Building Bazley's bound for ¹Σg⁺, ³Σu⁺ and ¹Σu⁺ in two electrons on charges 1, 3/2 and 1 (line, R = 1.25 bohr)

Two electrons move in the continuum around fixed point charges: X(1), X(2) and X(3) lie on a line in that order, with spacing R, where R = 1.25. In atomic units Ĥ = h₁ + h₂ + 1/r₁₂, with h = −∇²/2 − 1/r_X(1) − (3/2)/r_X(2) − 1/r_X(3). Energies omit the Coulomb energy among the centres, 2·(3/2)/1.25 + 1/2.5 = 2.8. The point group is D∞h, of whose rotations about the z axis only multiples of 45° are used to sort the states. In each of the sectors ¹Σg⁺ (totally symmetric), ³Σu⁺ (transforming like z) and ¹Σu⁺, the levels are E₀ ≤ E₁ ≤ …, with each multiplet counted once. Which configurations carry the lower bound on E₀?

Bounds are rounded outwards (lower ones down, upper ones up). Gaps and percentages come from the printed numbers.

The states of h below −0.3 are counted by the eigenvalues above 1 of its Birman–Schwinger kernel. Expanding that in 1518 Sturmians, with a bound on the rest, shows that eigenvalue number 31 is at most 0.945, so there are only 30: 6×σg + 4×σu + 4×πu + 2×πg + 2×δg + δu + φu. Gaussian orbitals |i⟩ approximate those, and 3×σg + πg + δg + 2×πu + 2×σu more, marked °, allow for correlation. Bounds on their residuals prove h ≥ Σ eᵢ|i⟩⟨i| − 0.3(1 − P), where P projects on all 43. These are the main ones used below, with their radius about the centre of charge, their mean inverse distance from each kind of centre (which shows where they sit) and their e:

orbital | √⟨r²⟩ | ⟨1/r_X(1)⟩ | ⟨1/r_X(2)⟩ | e
1σg | 1.02 | 0.83 | 1.59 | −2.6997
1σu | 1.68 | 0.93 | 0.74 | −1.6772
1πu | 2.07 | 0.52 | 0.63 | −1.1643
2σg | 2.42 | 0.58 | 0.77 | −1.1083
3σg | 2.9 | 0.50 | 0.44 | −0.7976
2σu | 4.0 | 0.36 | 0.34 | −0.6817
4σg | 5.0 | 0.27 | 0.34 | −0.5394
3σu | 5.1 | 0.24 | 0.24 | −0.3994
4σu | 7.2 | 0.20 | 0.20 | −0.3784
6σg | 8.6 | 0.17 | 0.20 | −0.3202
3πg° | 3.5 | 0.59 | 0.60 | −0.0997
5σu° | 3.4 | 0.76 | 0.70 | −0.0454
8σg° | 4.1 | 0.51 | 1.01 | −0.0176
6σu° | 2.2 | 0.94 | 0.80 | 0.0486
9σg° | 1.8 | 0.94 | 1.74 | 1.2227

Without repulsion a configuration has its bare energy, the sum of its e. A state with an electron outside P is only known to lie above −2.6997 − 0.3 = −2.9997, a ceiling on every bound from these orbitals. Bazley's projection restores part of the repulsion: by Cauchy–Schwarz, 1/r₁₂ is at least the operator that is (Q r₁₂ Q)⁻¹ on a set Q of configurations and 0 elsewhere, so that replacement lowers every level. A bound is set either by an eigenvalue of the matrix inside Q or by something left outside. Q starts from the lowest configuration. Each later step adds the lowest one outside if that holds the bound down, and otherwise the one that gains most at that step. The first few give a certificate: with their bare energies D on a diagonal and a rounded matrix M ≥ Q r₁₂ Q, completing squares in D + M⁻¹ − x leaves as many negative ones as there are eigenvalues below x. That is done with the exact M⁻¹ and shown rounded, without terms under 0.0005, and rounding M and x can leave it a little below the table's row for the same configurations. The conclusions use each table's last row, and not these short certificates.

¹Σg⁺ has 9·10/2 (σg⊗σg) + 6·7/2 (σu⊗σu) + 6·7/2 (πu⊗πu) + 3·4/2 (πg⊗πg) + 3·4/2 (δg⊗δg) + 1·2/2 (δu⊗δu) + 1·2/2 (φu⊗φu) = 101 configurations. From above, 256 correlated Gaussians give −4.4866, which leaves 0.9128 to recover from bare (1σg)².

added to Q | its bare energy | bound set by | E₀ ≥ | recovered
(1σg)² | −2.6997 − 2.6997 = −5.3994 | Q's matrix | −4.6313 | 84.1%
1σg 2σg | −2.6997 − 1.1083 = −3.8080 | Q's matrix | −4.6023 | 87.3%
(1σu)² | −1.6772 − 1.6772 = −3.3544 | Q's matrix | −4.5935 | 88.3%
1σg 8σg° | −2.6997 − 0.0176 = −2.7173 | Q's matrix | −4.5868 | 89.0%
1σg 4σg | −2.6997 − 0.5394 = −3.2391 | Q's matrix | −4.5798 | 89.8%
1σg 6σg | −2.6997 − 0.3202 = −3.0199 | Q's matrix | −4.5737 | 90.5%
1σg 9σg° | −2.6997 + 1.2227 = −1.4770 | Q's matrix | −4.5696 | 90.9%
all 101 |  | Q's matrix | −4.5235 | 96.0%

For the first three, with x = −4.595:

rows of M | rows of M⁻¹, to four decimals | diagonal of D + M⁻¹ − x
1.303  −0.414  0.250 | 0.8227  0.1319  −0.0697 | 0.0183
−0.414  2.353  −0.435 | 0.1319  0.4628  0.0791 | 1.2498
0.250  −0.435  2.129 | −0.0697  0.0791  0.4940 | 1.7346

The quadratic form is about 1.735(v₃ − 0.040v₁ + 0.046v₂)² + 1.246(v₂ + 0.108v₁)² + 0.0009v₁². Outside Q nothing is below 1σg 3σg at −3.4973, so E₀ ≥ −4.595, against the table's −4.5935.

³Σu⁺ has 9·6 (σg⊗σu) + 6·3 (πu⊗πg) + 3·1 (δg⊗δu) = 75 configurations. From above, 256 correlated Gaussians give −3.8390, which leaves 0.5379 to recover from bare 1σg 1σu.

added to Q | its bare energy | bound set by | E₀ ≥ | recovered
1σg 1σu | −2.6997 − 1.6772 = −4.3769 | Q's matrix | −3.8906 | 90.4%
1σu 2σg | −1.6772 − 1.1083 = −2.7855 | Q's matrix | −3.8750 | 93.3%
1σg 2σu | −2.6997 − 0.6817 = −3.3814 | Q's matrix | −3.8706 | 94.1%
1σg 5σu° | −2.6997 − 0.0454 = −2.7451 | Q's matrix | −3.8674 | 94.7%
1σg 4σu | −2.6997 − 0.3784 = −3.0781 | Q's matrix | −3.8648 | 95.2%
1σu 4σg | −1.6772 − 0.5394 = −2.2166 | Q's matrix | −3.8633 | 95.5%
2σg 2σu | −1.1083 − 0.6817 = −1.7900 | Q's matrix | −3.8621 | 95.7%
all 75 |  | Q's matrix | −3.8443 | 99.0%

For the first three, with x = −3.875:

rows of M | rows of M⁻¹, to four decimals | diagonal of D + M⁻¹ − x
2.07  −0.51  −0.35 | 0.5100  0.0807  0.0418 | 0.0081
−0.51  3.11  0.22 | 0.0807  0.3356  −0.0118 | 1.4251
−0.35  0.22  3.85 | 0.0418  −0.0118  0.2642 | 0.7578

The quadratic form is about 1.425(v₂ + 0.057v₁ − 0.008v₃)² + 0.758(v₃ + 0.056v₁)² + 0.0012v₁². Outside Q nothing is below 1σg 3σu at −3.0991, so E₀ ≥ −3.875, against the table's −3.8706.

¹Σu⁺ has 9·6 (σg⊗σu) + 6·3 (πu⊗πg) + 3·1 (δg⊗δu) = 75 configurations. From above, 256 correlated Gaussians give −3.6349, which leaves 0.7420 to recover from bare 1σg 1σu.

added to Q | its bare energy | bound set by | E₀ ≥ | recovered
1σg 1σu | −2.6997 − 1.6772 = −4.3769 | Q's matrix | −3.7344 | 86.6%
1σg 2σu | −2.6997 − 0.6817 = −3.3814 | Q's matrix | −3.7222 | 88.2%
1σg 5σu° | −2.6997 − 0.0454 = −2.7451 | Q's matrix | −3.7094 | 90.0%
1σg 4σu | −2.6997 − 0.3784 = −3.0781 | Q's matrix | −3.7009 | 91.1%
1σu 3σg | −1.6772 − 0.7976 = −2.4748 | Q's matrix | −3.6948 | 91.9%
1σg 6σu° | −2.6997 + 0.0486 = −2.6511 | Q's matrix | −3.6915 | 92.4%
1πu 3πg° | −1.1643 − 0.0997 = −1.2640 | Q's matrix | −3.6891 | 92.7%
all 75 |  | Q's matrix | −3.6608 | 96.5%

For the first three, with x = −3.711:

rows of M | rows of M⁻¹, to four decimals | diagonal of D + M⁻¹ − x
1.557  −0.443  −0.297 | 0.6868  0.0940  0.0933 | 0.0209
−0.443  3.820  −0.587 | 0.0940  0.2834  0.0699 | 0.6130
−0.297  −0.587  2.778 | 0.0933  0.0699  0.3847 | 1.3506

The quadratic form is about 1.351(v₃ + 0.069v₁ + 0.052v₂)² + 0.609(v₂ + 0.146v₁)² + 0.0014v₁². Outside Q nothing is below 1σg 3σu at −3.0991, so E₀ ≥ −3.711, against the table's −3.7094.

Taking out of the full Q every configuration with an orbital of one symmetry lowers the bounds by:

orbitals | ¹Σg⁺ | ³Σu⁺ | ¹Σu⁺
σg | 0.8759 (to bare (1σg)²) | 0.5326 (to bare 1σg 1σu) | 0.7161 (to bare 1σg 1σu)
σu | 0.0222 | 0.5326 (to bare 1σg 1σu) | 0.7161 (to bare 1σg 1σu)
πu | 0.0224 | 0.0050 | 0.0145
πg | 0.0014 | 0.0050 | 0.0145
δg | 0.0007 | under 0.0001 | under 0.0001
δu | under 0.0001 | under 0.0001 | under 0.0001
φu | under 0.0001 | unused | unused

The full bounds took 31 s. In the vector that attains each (uncertified), the slack comes from the projected repulsion and from replacing h by e. Those two parts reach from the unrounded bound up to that vector's own true energy, and so need not add up to the gap to the Gaussians' upper bound. That gap is also given relative to the ionization energy (the ion's ground energy, from a separate trial function, less this level's upper bound: −2.699 + 4.486 = 1.787 for ¹Σg⁺, −2.699 + 3.839 = 1.140 for ³Σu⁺, −2.699 + 3.634 = 0.935 for ¹Σu⁺).

sector | leading weights | true − projected repulsion | ⟨h₁ + h₂⟩ − bare | gap
¹Σg⁺ | (1σg)² 0.962, 1σg 2σg 0.025, (1σu)² 0.0046 | 0.8450 − 0.8042 = 0.0408 | 0.0031 | 0.0369 (2.1%)
³Σu⁺ | 1σg 1σu 0.983, 1σg 2σu 0.0069, 1σu 2σg 0.0056 | 0.5130 − 0.5088 = 0.0042 | 0.0020 | 0.0053 (0.46%)
¹Σu⁺ | 1σg 1σu 0.943, 1σg 2σu 0.038, 1σg 5σu° 0.0069 | 0.6697 − 0.6453 = 0.0244 | 0.0074 | 0.0259 (2.8%)